An interlayer exciton

The carriers' planes are d = 5 apart, so v = 1/√(r² + 25). In excitonic units the relative motion in the continuum plane has H = −½∇² + V, with V = −v. Enclose E, the third level with angular momentum m = 1.

Bounds are rounded outwards (lower ones down, upper ones up), and coefficients so as to lower each tangent and raise the parabola. Gaps and percentages come from the printed numbers.

On radial functions, with measure r dr, H = −½(d²/dr² + (1/r)d/dr) + 0.5/r² + V. Near 0, v ≈ 0.2 − 0.004r², and far out v ≈ 1/r − 12.5/r³. Since V ≥ −1/r, the Coulomb level with two nodes, n = 7/2, gives E ≥ −1²/(2·3.5²) = −2/49. V is convex in 1/r, so it lies above its tangent at r = 14, −0.00761 − 0.8353/r. Hence E ≥ −0.00761 − 0.8353²/(2·3.5²) ≥ −0.03609. V is concave in r², so it lies below the parabola −0.03993 + 0.000009607r² that touches at r = 37. Its frequency is ω = √0.000019214, so E ≤ −0.03993 + 6ω ≤ −0.01362.

Some values, each from the unrounded v:
r | r·v | V | tangent | parabola
0.8 | 0.158 | −0.197 | −1.05 | −0.0399
3 | 0.514 | −0.171 | −0.286 | −0.0398
7 | 0.814 | −0.116 | −0.127 | −0.0395
10 | 0.894 | −0.0894 | −0.0911 | −0.0390
20 | 0.970 | −0.0485 | −0.0494 | −0.0361
30 | 0.986 | −0.0329 | −0.0355 | −0.0313
40 | 0.992 | −0.0248 | −0.0285 | −0.0246
70 | 0.997 | −0.0142 | −0.0195 | 0.00714
100 | 0.999 | −0.00999 | −0.0160 | 0.0561

Temple's E ≥ ⟨H⟩ − variance/(ρ − ⟨H⟩) needs a floor ρ under all but three levels of m = 1. The tangent at r = 22, with n = 9/2, gives −0.00218 − 0.9273²/(2·4.5²) ≥ −0.02342. Counting nodes in a staircase below V gives ρ = −0.01818.

Lehmann's and Ritz's bounds from r (1 + αr)exp(−αr), with a geometric sequence of α chosen afresh in each row. The moments (uncertified) are Ritz's, and the variance is that of the mixture with the highest Temple bound. Gaps are relative to the binding at the best upper bound.
functions | first α | ratio | ⟨r⟩ | ⟨v⟩ | variance | lower | upper | gap/binding | seconds, given the α
3 | 0.17 | 1.2 | 31.2 | 0.0386 | 1.5e-5 | −0.0282 | −0.0262 | 0.074 | 0.02
4 | 0.2 | 1.2 | 27.4 | 0.0447 | 1.7e-6 | −0.02702 | −0.02684 | 0.0067 | 0.02
5 | 0.2 | 1.2 | 26.8 | 0.0458 | 8.2e-8 | −0.0268796 | −0.0268717 | 2.9e-4 | 0.02
7 | 0.2 | 1.2 | 26.9 | 0.0458 | 4.3e-8 | −0.0268739 | −0.0268721 | 6.7e-5 | 0.03
10 | 0.2 | 1.2 | 26.9 | 0.0458 | 5.3e-9 | −0.026872540 | −0.026872452 | 3.3e-6 | 0.04
14 | 0.1 | 1.2 | 26.9 | 0.0458 | 2.7e-12 | −0.02687250297 | −0.02687250265 | 1.2e-8 | 0.04

So −0.02687250297 ≤ E ≤ −0.02687250265. Half of the variance comes from r < 4.5 with three functions, and from r < 7.8 with 14. Relative to the binding energy, the earlier lower bounds fall short of the best upper one by 52% (Coulomb) and 34% (tangent).

Varying d:
d | tangent | parabola | lower | upper
1.75 | −0.04005 | −0.01384 | −0.034186 | −0.034185
3.5 | −0.03813 | −0.01375 | −0.029618 | −0.029615
5 | −0.03609 | −0.01362 | −0.026873 | −0.026872
7 | −0.03334 | −0.0134 | −0.024128 | −0.024127
14 | −0.02575 | −0.01237 | −0.018327 | −0.018326